Barta bounds for the 1sσ level of CH⁶⁺ at R = 1.2

An electron in ℝ³ has H = −½Δ − 6/r_A − 1/r_B in atomic units, with A and B fixed 1.2 apart. With ξ = (r_A+r_B)/1.2 and η = (r_B−r_A)/1.2, 1sσ is f(ξ)g(η), where f has no node and g has no node. We enclose its energy E without any integral.

Bounds are rounded outwards (lower ones down, upper ones up). Gaps come from the printed bounds.

The atomic ψ = exp(−6r_A) has Hψ/ψ = −18 − 1/r_B, which has no floor. With both cusps, exp(−6r_A − r_B) has Hψ/ψ = −37/2 − 6cos θ, where AB subtends θ at the electron, so −49/2 ≤ E ≤ −25/2.

For E = −(25/18)p², 2r_Ar_B(H−E) acts on fg as the sum of
X = −(ξ²−1)∂² − 2ξ∂ + p²(ξ²−1) − 8.4ξ and Y = −(1−η²)∂² + 2η∂ + p²(1−η²) − 6η.
X's lowest eigenvalue α and Y's lowest β grow with p and cancel at 1sσ, so α + β ≥ 0 at some p proves E ≥ −(25/18)p². By Barta's inequality they lie within the ranges of Xf/f and Yg/g for positive trial functions.

From below, take p = 3.73, t = (ξ−1)/(ξ+1) in [0,1), and f = (ξ+1)^(0.13) e^(−3.73ξ). Then Xf/f has the term (7.46×1.13 − 8.4)ξ ≥ 0.0298, and the rest is −1.100 − 0.017t, which runs from −1.100 at t = 0 to −1.117 at 1. Adding the ξ term's 0.0298, α ≥ −1.09.
Put g = exp(∫v dη) with v = 3 + 0.6η. Then Yg/g = 13.913 − 6η − 13.913η² − (1−η²)(9.6 + 3.6η + 0.36η²) + 2η(3 + 0.6η)
= 4.313 − 3.6η − 3.473η² + 3.6η³ + 0.36η⁴,
whose turning and end values are 1.200 at η = −1, 4.999 at −0.34, 1.120 at 0.90 and 1.200 at 1. So β ≥ 1.12, α + β ≥ 0.03, and E ≥ −(25/18)(3.73)² ≥ −19.33. Here and below, coefficients are shown rounded, but each step and value uses the exact ones.

From above, take p = 3.675, and f = (ξ+1)^(0.14) e^(−3.675ξ). Then Xf/f has the term (7.35×1.14 − 8.4)ξ ≤ −0.021, and the rest is −1.169 − 0.0196t, which runs from −1.1690 at t = 0 to −1.1886 at 1. Adding the ξ term's −0.021, α ≤ −1.190.
Put g = exp(∫v dη) with v = 3.53 + 0.05η. Then Yg/g = 13.5056 − 6η − 13.5056η² − (1−η²)(12.5109 + 0.353η + 0.0025η²) + 2η(3.53 + 0.05η)
= 0.9947 + 0.707η − 0.8972η² + 0.353η³ + 0.0025η⁴,
whose turning and end values are −0.9600 at η = −1, 1.1727 at 0.63 and 1.1600 at 1. So β ≤ 1.173, α + β ≤ −0.017, and E ≤ −(25/18)(3.675)² ≤ −18.757.

At p = 3.73, β's floor 1.12 becomes −4.80 without the coefficient 3 and 0.00 without the coefficient 0.6. Without (ξ+1)^(0.13), Xf/f would fall like −0.94ξ and give no bound.

Tuning p and the polynomials in the two exponents, of the listed degrees in t and η, gives these bounds on E. It starts from a fit to the finite-difference results below. The slack is how far the floors lie under α and β at the true p.
degrees | lower | upper | gap/(−E) | slack under α, β | time
0, 0 | −69.8 | −4.6 | 346% | 0.02, 7 | 3 ms
0, 1 | −24.6 | −18.7 | 31% | 0.02, 1 | 20 ms
1, 2 | −19.16 | −18.82 | 1.8% | 5×10⁻⁵, 0.1 | 60 ms
1, 3 | −18.874 | −18.833 | 0.22% | 5×10⁻⁵, 0.02 | 80 ms
2, 4 | −18.8396 | −18.8337 | 0.031% | <10⁻⁶, 0.002 | 90 ms
3, 6 | −18.83449 | −18.83419 | 0.0016% | <10⁻⁶, 9×10⁻⁵ | 0.2 s
4, 8 | −18.834267 | −18.834228 | 0.00021% | <10⁻⁶, 7×10⁻⁶ | 0.3 s

Finite differences, uncertified, give E ≈ −18.8342 and α = −β ≈ −1.177. At degree 2, the best Yg/g touches its floor at −1.00 (weight 0.06) and 0.88 (weight 0.94), the weights being the Lagrange multipliers of the search for the highest floor. As a distribution these have ⟨η⟩ = 0.77 and ⟨η²⟩ = 0.79, against the true 0.86 and 0.76.